Moment hierarchy for the transverse-field Ising antiferromagnet on the pendant-spin square-kagome lattice, J = (1, 1, 1, 1), h = 0.6

Spins 1/2 with Pauli matrices X, Y, Z sit on the infinite square-kagome lattice with one extra site hanging from every site. Its 2D cell has twelve sites (A1, A2, B1 to B4, C1, C2, D1 to D4), and B3(0,−1) is B3 shifted by (0,−1) cells. Each cell's 18 bonds form four symmetry classes:
class 1, J₁ = 1: A1–B1, A1–B2, A1–B3(0,−1), A1–B4(0,−1), A2–B1(−1,0), A2–B2, A2–B3(−1,0), A2–B4 (making a connected net)
class 2, J₂ = 1: B1–B2, B1–B3, B2–B4, B3–B4 (making squares)
class 3, J₃ = 1: A1–C2, A2–C1 (to the pendant sites, making dimers)
class 4, J₄ = 1: B1–D1, B2–D3, B3–D4, B4–D2 (to the pendant sites, making dimers)
H = Σ J ZᵢZⱼ − h Σ Xᵢ counts each bond once, with h = 0.6. Bound the ground-state energy per site, e.

Bounds and proved ranges are rounded outwards (lower ends down, upper ends up). Gaps and percentages come from the printed numbers.

Let z₁, z₂, z₃, z₄ be the means of ⟨ZZ⟩ over each class and x(A), x(B), x(C), x(D) those of ⟨X⟩ over each letter's sites. Then e = (2/3)z₁ + (1/3)z₂ + (1/6)z₃ + (1/3)z₄ − 0.1 x(A) − 0.2 x(B) − 0.1 x(C) − 0.2 x(D). Squares give a first bound. Products are symmetrized, so that anticommuting strings cancel, and a string outside H is bounded by ±1.
Call A1 site 0 and B1, B2, B3(0,−1), B4(0,−1), C2 sites 1 to 5, with T₁ = Z₀Z₁+Z₀Z₂+Z₀Z₃+Z₀Z₄, T₂ = Z₀Z₅ and T₃ = X₀. For V = −2.42 − 0.72 T₁ + T₃,
  0 ≤ V² = 5.8564 + 3.4848 T₁ − 4.84 T₃ + 0.5184 T₁² − 1.44 T₁T₃ + T₃².
On average T₁ = 4z₁, T₃ = x(A), T₁² ≤ 12 + 4z₂, T₁T₃ = 0 and T₃² = 1, so 13.9392 z₁ + 2.0736 z₂ − 4.84 x(A) ≥ −13.0772.
Call B1 site 0 and A1, A2(1,0), B2, B3, D1 sites 1 to 5, with T₁ = Z₀Z₁+Z₀Z₂, T₂ = Z₀Z₃+Z₀Z₄, T₃ = Z₀Z₅ and T₄ = X₀. For V = −2.42 − 0.72 T₁ − 0.72 T₂ + T₄,
  0 ≤ V² = 5.8564 + 3.4848 T₁ + 3.4848 T₂ − 4.84 T₄ + 0.5184 T₁² + 1.0368 T₁T₂ − 1.44 T₁T₄ + 0.5184 T₂² − 1.44 T₂T₄ + T₄².
On average T₁ = 2z₁, T₂ = 2z₂, T₄ = x(B), T₁² ≤ 4, T₁T₂ ≤ 2 + 2z₁, T₁T₄ = 0, T₂² ≤ 4, T₂T₄ = 0 and T₄² = 1, so 9.0432 z₁ + 6.9696 z₂ − 4.84 x(B) ≥ −13.0772.
Call C1 site 0 and A2 site 1, with T₁ = Z₀Z₁ and T₂ = X₀. For V = 1.17 + T₁ − 0.6 T₂,
  0 ≤ V² = 1.3689 + 2.34 T₁ − 1.404 T₂ + T₁² − 1.2 T₁T₂ + 0.36 T₂².
On average T₁ = z₃, T₂ = x(C), T₁² = 1, T₁T₂ = 0 and T₂² = 1, so 2.34 z₃ − 1.404 x(C) ≥ −2.7289.
Call D1 site 0 and B1 site 1, with T₁ = Z₀Z₁ and T₂ = X₀. For V = 1.17 + T₁ − 0.6 T₂,
  0 ≤ V² = 1.3689 + 2.34 T₁ − 1.404 T₂ + T₁² − 1.2 T₁T₂ + 0.36 T₂².
On average T₁ = z₄, T₂ = x(D), T₁² = 1, T₁T₂ = 0 and T₂² = 1, so 2.34 z₄ − 1.404 x(D) ≥ −2.7289.
Multiplying by 0.02066, 0.04132, 0.07123 and 0.1425 and adding gives e ≥ −1.39378 + R, with the remainder R = 0.00502 z₁ + 0.00251 z₂ − 0.00002 z₃ − 0.00012 z₄ − 0.000006 x(A) − 0.00002 x(B) + 0.000007 x(C) + 0.00007 x(D) (rounded away from zero). Since z₁ ≥ −1, z₂ ≥ −1, z₃ ≤ 1, z₄ ≤ 1, x(A) ≤ 1, x(B) ≤ 1, x(C) ≥ −1 and x(D) ≥ −1, R ≥ −0.00778. So e ≥ −1.4016.

Any state bounds e from above. These repeat a unit along the given cell vectors, perhaps with commuting or disjoint gates on top, so that interval arithmetic can evaluate them on the infinite lattice.
optimized unit | repeated by | e ≤
twelve unentangled spins | (1,0) (0,1) | −0.9798
twelve spins with 18 commuting gates exp(−iθSᶻSᶻ), one a bond, in local axes | (1,0) (0,1) | −1.0102
one 14-site and one 10-site cluster | (1,0) (0,2) | −1.0115
one 11-site, one 10-site and three 1-site clusters joined by four 4-site gates | (1,1) (1,−1) | −1.0207

The matrix ⟨P†Q⟩ over any list of operators is positive semidefinite in every state. A ground state averaged over symmetries keeps its energy, so entries can be equated under translations and 8 point operations, and many vanish or coincide by spin symmetries and time reversal. Optimizing over the remaining entries, or moments, is a semidefinite program, whose dual certificate is verified in interval arithmetic. Lists are centred on A1, B1, C1 and D1, with 1 included, and reach is the sum of an operator's sites' distances from the centre, in bonds. For example, with A1, B1, C2, B2 as sites 0 to 3, the matrix's real part includes
P \ Q | Z₀ | Z₁ | Z₂ | Z₃ | iY₀
Z₀ | 1 | z₁ | z₃ | z₁ | x(A)
Z₁ | z₁ | 1 | ⟨Z₁Z₂⟩ | z₂ | 0
Z₂ | z₃ | ⟨Z₁Z₂⟩ | 1 | ⟨Z₁Z₂⟩ | 0
Z₃ | z₁ | z₂ | ⟨Z₁Z₂⟩ | 1 | 0
iY₀ | x(A) | 0 | 0 | 0 | 1

rung | operators added (how many at each centre) | moments | e ≥ | relative gap to −1.0207 | seconds
1 | X, Y, Z to reach 1 (18+18+6+6); H's own bond strings to reach 1 (5+5+1+1) | 54 | −1.1498 | 13% | <0.1
2 | X, Y, Z to reach 3 (108+108+54+51); H's own bond strings to reach 4 (25+23+7+7) | 604 | −1.0796 | 5.8% | 0.3
3 | other Pauli strings on bonds to reach 2 (56+56+8+8) | 1382 | −1.0454 | 2.4% | 1
4 | X, Y, Z to reach 4 (192+195+108+108); H's own bond strings to reach 6 (49+50+25+23); other Pauli strings on bonds to reach 4 (200+184+56+56) | 4383 | −1.0419 | 2.1% | 25

Starting from rung 3's −1.0454, each group of operators is either dropped or extended by one shell, and the extensions' gains were used to choose rung 4:
operators | e ≥ if dropped | next reach (how many) | moments | e ≥ if extended
X, Y, Z | −1.0550 | 4 (192+195+108+108) | 2182 | −1.0452
H's own bond strings | −1.1194 | 5 (45+42+19+19) | 1660 | −1.0453
other Pauli strings on bonds | −1.0796 | 3 (152+152+40+40) | 2588 | −1.0421
Dropping H's own bond strings costs most, 0.074 or 300% of that rung's gap. Of the extensions that were run, that of other Pauli strings on bonds gains most, 0.0033 or 13% of that rung's gap.

Rung 4 raises the −1.4016 worked out above to −1.0419, with a separate certificate that isn't printed. So −1.0419 ≤ e ≤ −1.0207, which is 0.0409 to 0.0621 below the unentangled state's −0.9798. Diagonalizing 12 sites with periods (1,0) (0,1) gives an uncertified −1.0283. Minimizing and maximizing a mean under rung 3 and e ≤ −1.0207 bounds it too.
symmetry-averaged mean | rung 4, uncertified | best trial state | proved range
z₁ | −0.321 | −0.452 | −0.732 to −0.031
z₂ | −0.324 | −0.047 | −0.911 to 0.487
z₃ | −0.742 | −0.800 | not run
z₄ | −0.742 | −0.712 | not run
x(A) | 0.508 | 0.309 | not run
x(B) | 0.508 | 0.549 | not run
x(C) | 0.654 | 0.563 | not run
x(D) | 0.654 | 0.682 | 0.369 to 0.868
ZZ on A1–D1 (2 steps) | 0.272 | not run | −0.093 to 0.713
ZZ on A1–B3 (2 steps) | 0.107 | not run | −0.717 to 0.574
ZZ on A1–D2 (3 steps) | −0.086 | not run | −0.552 to 0.694
ZZ on A1–C1 (3 steps) | −0.153 | not run | not run
ZZ on A1–D1(−1,0) (4 steps) | 0.061 | not run | not run

At other values of h, rung 3 and a state with commuting gates, its repeating unit and angles chosen afresh for each row, give these bounds, beside some of the rung's uncertified means:
h | e ≥ | e ≤ | relative gap | x(A) | x(B) | x(C) | x(D) | ZZ on A1–D1
0 | −0.8334 | −0.8333 | 0.012% | 0.00 | 0.00 | 0.00 | 0.00 | 0.34
0.2 | −0.8627 | −0.8556 | 0.83% | 0.25 | 0.25 | 0.31 | 0.31 | 0.33
0.4 | −0.9389 | −0.9176 | 2.3% | 0.41 | 0.41 | 0.52 | 0.52 | 0.30
0.8 | −1.1724 | −1.1262 | 4.1% | 0.60 | 0.60 | 0.76 | 0.76 | 0.24
1 | −1.3151 | −1.2612 | 4.3% | 0.67 | 0.67 | 0.83 | 0.83 | 0.20
1.4 | −1.6358 | −1.5922 | 2.7% | 0.78 | 0.78 | 0.91 | 0.91 | 0.13